The saturation field of a spin-½ Heisenberg strip with two sites, two triangles and four squares per cell

Each cell n ∈ ℤ has spins aₙ and bₙ of length ½ (ħ = 1), and

H = H₀ − h Sᶻ_total, with H₀ = Σₙ [−2 aₙ·bₙ + aₙ·aₙ₊₁ + bₙ·bₙ₊₁ + aₙ·bₙ₊₁ + bₙ·aₙ₊₂].

Bracket h_sat, the least h at which the polarized state is a ground state.

Bounds are rounded outwards (lower ones down, upper ones up), but values after ≈ are rounded to the nearest.

The polarized state has ⟨H₀⟩ = −2 × 1/4 + 4 × 1/4 = 0.5 per cell. A magnon (one spin lowered by a step) of momentum k costs an eigenvalue of h + T, where the Hermitian matrix T has

T_aa = −1 + cos k, T_bb = −1 + cos k, T_ab = −1 + 0.5 e^(ik) + 0.5 e^(−2ik).

With u = cos k, det(h + T) = h² + 2uh − 2h − 2u³ + 3u² + 0.5u − 1.5. This is h² at k = 0 and (h − 3)(h − 1) at k = π. Over all k, the largest root in h occurs at k ≈ 0.746π. Below it a magnon lowers the energy, so h_sat ≥ h₁ ≈ 3.307489.

For each spin let ν = ½ − Sᶻ and β = S⁺. Then, summing the quadratic form over sites, H = const + β†(h + T)β + V, with

V = Σₙ [−2 ν(aₙ)ν(bₙ) + ν(aₙ)ν(aₙ₊₁) + ν(bₙ)ν(bₙ₊₁) + ν(aₙ)ν(bₙ₊₁) + ν(bₙ)ν(aₙ₊₂)].

Magnons attract through ν(aₙ)ν(bₙ), so h₁ might not suffice.

From above, H is the sum of the translates of

K = −a₁·b₁ − a₂·b₂ + (1/2) (a₁·a₂ + a₂·a₃) + b₁·b₂ + a₁·b₂ + b₁·a₃ − h[(1/3) (aᶻ₁ + aᶻ₂ + aᶻ₃) + (1/2) (bᶻ₁ + bᶻ₂)],

whose polarized state lies below all its states with 1, 2, 3 and 4 magnons beyond h ≈ 3.74605, 3.171, 2.134 and 1.038 respectively (no larger number needs more than the highest of these), so h_sat ≤ 3.747. Adding to K the best terms that cancel between translates gives 3.30749.

So 3.30748 ≤ h_sat ≤ 3.30749, which is within 0.00001 of h₁. The upper bound comes from K with the best terms added, by a separate certificate that is not printed.

With coupling g on aₙ·aₙ₊₁ + bₙ·bₙ₊₁ + aₙ·bₙ₊₁ + bₙ·aₙ₊₂, the cluster a₁…a₄ confirms each h₁ as h_sat to 0.00001:

g | h₁ | reached at
0.25 | 0.7859 | k ≈ 0.751π
0.5 | 1.6054 | k ≈ 0.746π
1.5 | 5.0560 | k ≈ 0.748π
2 | 4 + 2√2 ≈ 6.8284 | k ≈ 0.750π
3 | 10.4085 | k ≈ 0.753π